Frustrating spins 1/2 on a 12-site fragment of the simple cubic lattice

All 12 sites have spin s = 1/2. H = Σ J Sᵢ·Sⱼ over 16 bonds:
J = 2 on 1–2, 2–3, 2–4, 2–9, 4–11, 9–11, 10–11, 11–12
J = −1 on 1–8, 3–5, 5–6, 5–12, 7–8, 8–10
J = x on 4–5, 8–9
As x rises from 0, bound the first point x* at which the ground state's total spin changes.

Bounds are rounded outwards (lower ones down, upper ones up), and the intercepts and slopes of the states' lines are rounded up. Percentages come from the printed bounds.

Write H = A + xB. For x ≤ 0, Lieb–Mattis applies to the sublattices {1,3…10,12} and {2,11}, of spins 10×1/2 = 5 and 2×1/2 = 1, so S = 4. Let E be the lowest energy with S = 4, and F that of the other 6 sectors. Certified diagonalization (<0.1 s) gives, at x = 0:
S | multiplets | energy ≥ | slope ⟨B⟩ ≤
0 | 132 | −6.123 | −0.196
1 | 297 | −6.518 | −0.027
2 | 275 | −6.853 | 0.175
3 | 154 | −7.112 | 0.322
4 | 54 | −7.322 | 0.425
5 | 11 | −3.035 | 0.398
6 | 1 | 2.499 | 0.501

Split B into solvable pieces:
  S₄·S₅ ≥ −(1/2)×(1/2 + 1) = −0.75; likewise S₈·S₉
So B ≥ −2×0.75 = −1.5. By Weyl, F ≥ −7.112 − 1.5x while E's state at x = 0 gives E ≤ −7.321 + 0.425x, so x* ≥ 0.209/1.925 ≥ 0.108.

E and F are concave, so they lie above their chords and below their states' lines ⟨A⟩ + x⟨B⟩. The spin holds while one of E's lines is under F's chords, and has changed once one of F's lines is under E's chords. A coarse scan first finds the spin changed at x = 1.5, so start there.
x = 1.5: E ≥ −6.737 with line −7.246 + 0.341x, and F ≥ −7.144 (S = 2) with line −5.709 − 0.955x.
  −7.321 + 0.425x minus F's chord is −0.209 at 0 and 0.4605 at 1.5, so x* ≥ 1.5×0.209/0.6695 ≥ 0.46.
  −5.709 − 0.955x minus E's chord is 1.613 at 0 and −0.4045 at 1.5, so x* ≤ 1.5×1.613/2.0175 ≤ 1.20.
x = 1: E ≥ −6.917 with line −7.296 + 0.38x, and F ≥ −6.885 (S = 3) with line −6.984 + 0.1x.
  [0, 1] is safe: at worst, at 1, −6.916 < −6.885.
  −7.296 + 0.38x minus F's chord is −0.031 at 1 and 0.418 at 1.5, so x* ≥ 1 + 0.5×0.031/0.449 ≥ 1.034.
  −6.984 + 0.1x minus E's chord is 0.033 at 1 and −0.097 at 1.5, so x* ≤ 1 + 0.5×0.033/0.13 ≤ 1.127.
x = 1.2: E ≥ −6.843 with line −7.281 + 0.366x, and F ≥ −6.911 (S = 2) with line −6.274 − 0.53x.
  −7.296 + 0.38x minus F's chord is −0.031 at 1 and 0.071 at 1.2, so x* ≥ 1 + 0.2×0.031/0.102 ≥ 1.060.
  −6.984 + 0.1x minus E's chord is 0.033 at 1 and −0.021 at 1.2, so x* ≤ 1 + 0.2×0.033/0.054 ≤ 1.123.
x = 1.1: E ≥ −6.88 with line −7.289 + 0.373x, and F ≥ −6.877 (S = 3) with line −6.95 + 0.068x.
  [1, 1.1] is safe: at worst, at 1.1, −6.878 < −6.877.
  −7.289 + 0.373x minus F's chord is −0.0017 at 1.1 and 0.0696 at 1.2, so x* ≥ 1.1 + 0.1×0.0017/0.0713 ≥ 1.102.
  −6.95 + 0.068x minus E's chord is 0.0048 at 1.1 and −0.0254 at 1.2, so x* ≤ 1.1 + 0.1×0.0048/0.0302 ≤ 1.116.
x = 1.12: E ≥ −6.8719 with line −7.288 + 0.3716x, and F ≥ −6.8754 (S = 3) with line −6.9433 + 0.0608x.
  −7.288 + 0.3716x minus F's chord is −0.00224 at 1.1 and 0.003592 at 1.12, so x* ≥ 1.1 + 0.02×0.00224/0.005832 ≥ 1.1076.
  −6.9433 + 0.0608x minus E's chord is 0.00358 at 1.1 and −0.003304 at 1.12, so x* ≤ 1.1 + 0.02×0.00358/0.006884 ≤ 1.1105.

So 1.1076 ≤ x* ≤ 1.1105. The width is 0.26% of the lower end, and Weyl's bound reached 9.8% of that end. To first order in x, S = 1 would cross at (−6.518 + 7.322)/(0.425 + 0.027) ≈ 1.78. Classical spins start to cant near 1.00. Further diagonalization finds a ground state with S = 3 at x = 1.12; S = 2 at x = 1.5 and 2; S = 0 at x = 3, 5 and 10.